The order of the low levels of two electrons on six charges 3/2 (triangle with its midpoints, R = 1.5 bohr)

Two electrons move in the continuum around fixed point charges: X(1), X(2) and X(3) form an equilateral triangle of side 2R, and X(4), X(5) and X(6) are the midpoints of the sides opposite them, in that order, where R = 1.5. In atomic units Ĥ = h₁ + h₂ + 1/r₁₂, with h = −∇²/2 − (3/2)/r_X(1) − (3/2)/r_X(2) − (3/2)/r_X(3) − (3/2)/r_X(4) − (3/2)/r_X(5) − (3/2)/r_X(6). Energies omit the Coulomb energy among the centres, 9·(9/4)/1.5 + 3·(9/4)/2.598 + 3·(9/4)/3 ≈ 18.348. The point group is D3h, with X(1) at (1.73, 0, 0) and X(4) at (−0.87, 0, 0) and the others placed by symmetry. Levels are numbered 1¹A₁′, 2¹A₁′, … in each sector. How much of their order can be proved?

Bounds are rounded outwards (lower ones down, upper ones up). Gaps come from the printed numbers.

The states of h below −2.06 are counted by the eigenvalues above 1 of its Birman–Schwinger kernel. Expanding that in 1224 Sturmians, with a bound on the rest, shows that eigenvalue number 24 is at most 0.961, so there are only 23: 5×a₁′ + 5×e′ + 3×a₂″ + 2×e″ + a₂′. Gaussian orbitals |i⟩ approximate those, and e″ + 2×e′ + 2×a₁′ + a₂′ more allow for correlation. Bounds on their residuals prove h ≥ Σ eᵢ|i⟩⟨i| − 2.06(1 − P), where P projects on all 32. These are the main ones used below, with their radius about the centre of charge, their mean inverse distance from each kind of centre (which shows where they sit) and their e:

orbital | √⟨r²⟩ | ⟨1/r_X(1)⟩ | ⟨1/r_X(4)⟩ | e
1a₁′ | 1.06 | 0.60 | 1.08 | −6.237
1e′ | 1.39 | 0.66 | 0.93 | −5.173
2e′ | 1.70 | 0.73 | 0.78 | −4.123
2a₁′ | 1.84 | 0.79 | 0.65 | −4.101
1a₂″ | 1.5 | 0.51 | 0.71 | −3.982
1e″ | 2.0 | 0.49 | 0.58 | −3.087
3a₁′ | 2.1 | 0.47 | 0.54 | −3.005

Without repulsion a configuration has its bare energy, the sum of its e. A state with an electron outside P is only known to lie above −6.237 − 2.06 = −8.297, a ceiling on every bound from these orbitals. Bazley's projection restores part of the repulsion: by Cauchy–Schwarz, 1/r₁₂ is at least the operator that is (Q r₁₂ Q)⁻¹ on a set Q of configurations and 0 elsewhere, so that replacement lowers every level. Here Q holds all 1024 products, and the true Ĥ in the same space gives upper bounds (37 s). Each gap is relative to the level's distance below the one-electron ion at −6.236.

level | leading configuration (uncertified) | its bare energy | lower | upper | gap
1¹A₁′ | (1a₁′)² 97% | −6.237 − 6.237 = −12.474 | −11.646 | −11.610 | 0.67%
1³E′ | 1a₁′ 1e′ 99% | −6.237 − 5.173 = −11.410 | −10.835 | −10.824 | 0.24%
1¹E′ | 1a₁′ 1e′ 95% | −6.237 − 5.173 = −11.410 | −10.569 | −10.520 | 1.1%
2¹E′ | (1e′)² 51% | −5.173 − 5.173 = −10.346 | −9.874 | −9.862 | 0.33%
1³A₁′ | 1a₁′ 2a₁′ 98% | −6.237 − 4.101 = −10.338 | −9.810 | −9.789 | 0.59%
2³E′ | 1a₁′ 2e′ 98% | −6.237 − 4.123 = −10.360 | −9.786 | −9.767 | 0.54%
1³A₂′ | (1e′)² 98% | −5.173 − 5.173 = −10.346 | −9.764 | −9.751 | 0.37%
2¹A₁′ | 1a₁′ 2a₁′ 74% | −6.237 − 4.101 = −10.338 | −9.748 | −9.696 | 1.5%
1³A₂″ | 1a₁′ 1a₂″ 98% | −6.237 − 3.982 = −10.219 | −9.632 | −9.611 | 0.62%
3¹A₁′ | (1e′)² 75% | −5.173 − 5.173 = −10.346 | −9.578 | −9.516 | 1.9%
1¹A₂″ | 1a₁′ 1a₂″ 96% | −6.237 − 3.982 = −10.219 | −9.527 | −9.475 | 1.6%
3¹E′ | 1a₁′ 2e′ 47% | −6.237 − 4.123 = −10.360 | −9.524 | −9.461 | 2.0%
2³A₁′ | 1e′ 2e′ 88% | −5.173 − 4.123 = −9.296 | −8.849 | −8.837 | 0.46%
2³A₂′ | 1e′ 2e′ 97% | −5.173 − 4.123 = −9.296 | −8.849 | −8.837 | 0.46%
1¹E″ | 1a₁′ 1e″ 81% | −6.237 − 3.087 = −9.324 | −8.833 | −8.817 | 0.62%
1³E″ | 1a₁′ 1e″ 95% | −6.237 − 3.087 = −9.324 | −8.819 | −8.798 | 0.82%
3³E′ | 1e′ 2a₁′ 75% | −5.173 − 4.101 = −9.274 | −8.780 | −8.756 | 0.95%
4¹E′ | 1e′ 2a₁′ 47% | −5.173 − 4.101 = −9.274 | −8.776 | −8.747 | 1.2%
3³A₁′ | 1a₁′ 3a₁′ 91% | −6.237 − 3.005 = −9.242 | −8.757 | −8.734 | 0.92%
4³E′ | 1e′ 2e′ 78% | −5.173 − 4.123 = −9.296 | −8.747 | −8.727 | 0.80%
4¹A₁′ | 1a₁′ 3a₁′ 93% | −6.237 − 3.005 = −9.242 | −8.744 | −8.716 | 1.1%

The same calculation puts every other level at −8.679 or above, so exactly 5·1 + 5·2 + 6·3 + 5·6 = 63 states lie lower, counting each level's spin and spatial degeneracy. The proved order is 1¹A₁′ < 1³E′ < 1¹E′ < 2¹E′ < 1³A₁′ < 2³E′ < 1³A₂′ < 2¹A₁′ < 1³A₂″ < {3¹A₁′, 1¹A₂″, 3¹E′} < {2³A₁′, 2³A₂′} < {1¹E″, 1³E″} < {3³E′, 4¹E′, 3³A₁′, 4³E′, 4¹A₁′}, with chains of overlapping enclosures in braces. Within braces, 3³E′ lies below 4³E′ and 4¹A₁′; 4¹E′ lies below 4¹A₁′. Repulsion puts 1³A₂″ below 3¹A₁′, although 1a₁′ 1a₂″ starts 0.127 above (1e′)².

Separate Temple–Lehmann bounds with correlated Gaussians narrow 1¹A₁′ to [−11.6145624, −11.6144816], 1³E′ to [−10.826437, −10.825702], 1¹E′ to [−10.52901, −10.52702], 2¹A₁′ to [−9.7124, −9.7034] and 3¹A₁′ to [−9.538, −9.526]. That also proves that 3¹A₁′ lies below 3¹E′.

Where one configuration makes up at least half of both a triplet and a singlet of the same symmetry, the best of these enclosures test Hund's rule. The means are those of the pure configuration in each spin:

configuration | levels | ⟨r₁₂⟩ | ⟨1/r₁₂⟩ | singlet − triplet | lower level
1a₁′ 1e′ | 1³E′, 1¹E′ | 1.89, 1.34 | 0.602, 0.983 | [0.296692, 0.299417] | triplet
1a₁′ 2a₁′ | 1³A₁′, 2¹A₁′ | 2.01, 1.92 | 0.565, 0.725 | [0.0766, 0.1066] | triplet
1a₁′ 1a₂″ | 1³A₂″, 1¹A₂″ | 1.83, 1.59 | 0.627, 0.801 | [0.084, 0.157] | triplet
1a₁′ 1e″ | 1³E″, 1¹E″ | 2.10, 2.07 | 0.550, 0.598 | [−0.035, 0.002] | undecided
1a₁′ 3a₁′ | 3³A₁′, 4¹A₁′ | 2.22, 2.20 | 0.514, 0.560 | [−0.010, 0.041] | undecided